Two-sided bounds for a Dirac particle in the tanh-regularized Coulomb potential

In the continuum in three dimensions (ħ = c = 1, unit mass), the radial Dirac equations are G′ + κG/r = (1 + E − V)F and F′ − κF/r = (1 − E + V)G, with V = −0.9 tanh(r)/r. Bound the lowest level above −1 for κ = −3 (3d5/2), κ = 2 (3d3/2) and κ = −4 (4f7/2). Errors are relative to the binding energy 1 − E.

Bounds are rounded outwards (lower ones down, upper ones up). Errors come from the printed numbers.

Eliminating F shows that Q = ∫[(G′ + κG/r)²/(1 + E − V) + (1 − E + V)G²] dr vanishes on an eigenfunction. Its denominator is positive for E > −1, as V ≤ 0. Completing the square with any guess y(r) for −F/G gives Q ≥ ∫(1 + y²)(L − E)G² dr, where L = V + (1 − y² + y′ − 2κy/r)/(1 + y²). So E ≥ inf L. Since Q falls as E rises, any G with Q < 0 at a trial energy under 1 puts a level below it (Talman's minimax). Averages are taken in G². From a simple start, and with coefficients from convex optimization, each step adds the term that does best and can be rounded and proved in interval arithmetic, with near ties going to the shorter formula. A few of the others, picked by rank, are compared with it, using unrounded and uncertified optima. The tables give L at a few radii, the lower bound's error, and the time to round and prove it. Errors are measured from the middle of a validated node count's interval.

Take κ = −3 (3d5/2). As V ≥ −0.9/r, E ≥ √(1 − (0.9/3)²) ≥ 0.953939 (0.086%).
1. With y = 0.15353, y′ + 6y/r = 0.92118/r and L ≥ 0.953938, tightest at r ≈ 6.8.
2. Adding r e^(−r) removes 17% of the error. That gain would be 87% as large with e^(−r) and under 1% with 1/(20 + r). With y = 0.15346 − 0.01r e^(−r), y′ + 6y/r = 0.92076/r + 0.01(r − 7)e^(−r) and L ≥ 0.953945, tightest at r ≈ 9.6.
A node count gives 0.953978548 < E < 0.953978549.
step | L(4) | L(6.9) | L(11) | L(16) | L(20) | error | time
1 | 0.954085 | 0.953938 | 0.953940 | 0.953941 | 0.953941 | 0.088% | 30 ms
2 | 0.953969 | 0.953965 | 0.953947 | 0.953957 | 0.953962 | 0.073% | 0.1 s
G = r³ e^(−0.31r) has ⟨V⟩ ≈ −0.09296832 and ⟨0.31²/(1.953998 − V)⟩ ≈ 0.04696594, whose sum is below −0.046002, so E ≤ 0.953998 (0.042%). G = r^2.89 e^(−0.302r) has ⟨V⟩ ≈ −0.0940093882 and ⟨(0.11/r + 0.302)²/(1.9539795 − V)⟩ ≈ 0.0479888351, whose sum is below −0.0460205, so E ≤ 0.9539795 (0.0021%). The Schrödinger equation gives about 0.95503, rest mass included, which these bounds exclude even without the node count.

Take κ = 2 (3d3/2).
1. With y = −1.75/r + 0.1, y′ − 4y/r = 8.75/r² − 0.4/r and L ≥ 0.9451, tightest at r ≈ 8.3.
2. Adding r/(1 + r) removes 99% of the error. That gain would be 98% as large with 1/(0.5 + r). With y = −0.97/r − 1.4057 + 1.56306r/(1 + r), y′ − 4y/r = 4.85/r² + 5.6228/r − 1.56306(3 + 4r)/(1 + r)² and L ≥ 0.95167, tightest at r ≈ 3.5, 9.0 and ∞.
3. Adding e^(−2r) removes 73% of the error. That gain would be 80% as large with r/√(4 + r²). With y = −1.005/r − 1.3685 + 1.52577r/(1 + r) − 0.84e^(−2r), y′ − 4y/r = 5.025/r² + 5.474/r − 1.52577(3 + 4r)/(1 + r)² + 1.68(2 + r)e^(−2r)/r and L ≥ 0.951725, tightest at r ≈ 11 and ∞.
A node count gives 0.95174560 < E < 0.95174561.
step | L(3) | L(6.2) | L(9.9) | L(15) | L(20) | error | time
1 | 1.0028 | 0.9484 | 0.9460 | 0.9517 | 0.9566 | 14% | 0.1 s
2 | 0.951775 | 0.951701 | 0.951672 | 0.951699 | 0.951717 | 0.16% | 0.3 s
3 | 0.952066 | 0.951750 | 0.951727 | 0.951732 | 0.951741 | 0.043% | 0.5 s
G = r³ e^(−0.34r) has ⟨V⟩ ≈ −0.1019473 and ⟨(5/r − 0.34)²/(1.95186 − V)⟩ ≈ 0.0538010, whose sum is below −0.04814, so E ≤ 0.95186 (0.24%). G = r^2.71 e^(−0.304r) has ⟨V⟩ ≈ −0.100887029 and ⟨(4.71/r − 0.304)²/(1.9517482 − V)⟩ ≈ 0.052635213, whose sum is below −0.0482518, so E ≤ 0.9517482 (0.0054%).

Take κ = −4 (4f7/2). As V ≥ −0.9/r, E ≥ √(1 − (0.9/4)²) ≥ 0.97435876 (0.00074%).
1. With y = 0.113961, y′ + 8y/r = 0.911688/r and L ≥ 0.97435874, tightest at r ≈ 9.2.
A node count gives 0.974358950 < E < 0.974358951.
step | L(8) | L(13) | L(19) | L(26) | L(40) | error | time
1 | 0.97435876 | 0.97435876 | 0.97435877 | 0.97435877 | 0.97435878 | 0.00082% | 30 ms
G = r⁴ e^(−0.23r) has ⟨V⟩ ≈ −0.051749847 and ⟨0.23²/(1.9743617 − V)⟩ ≈ 0.026111519, whose sum is below −0.0256383, so E ≤ 0.9743617 (0.011%). G = r^3.9 e^(−0.225r) has ⟨V⟩ ≈ −0.05192288985 and ⟨(0.1/r + 0.225)²/(1.974359 − V)⟩ ≈ 0.02628185206, whose sum is below −0.025641, so E ≤ 0.974359 (0.00019%).

Without the node counts, the best bounds above put E(2) − E(−3) between −0.002255 and −0.002196, which fixes the sign of this spin–orbit splitting, and E(−4) − E(2) between 0.022610 and 0.022634.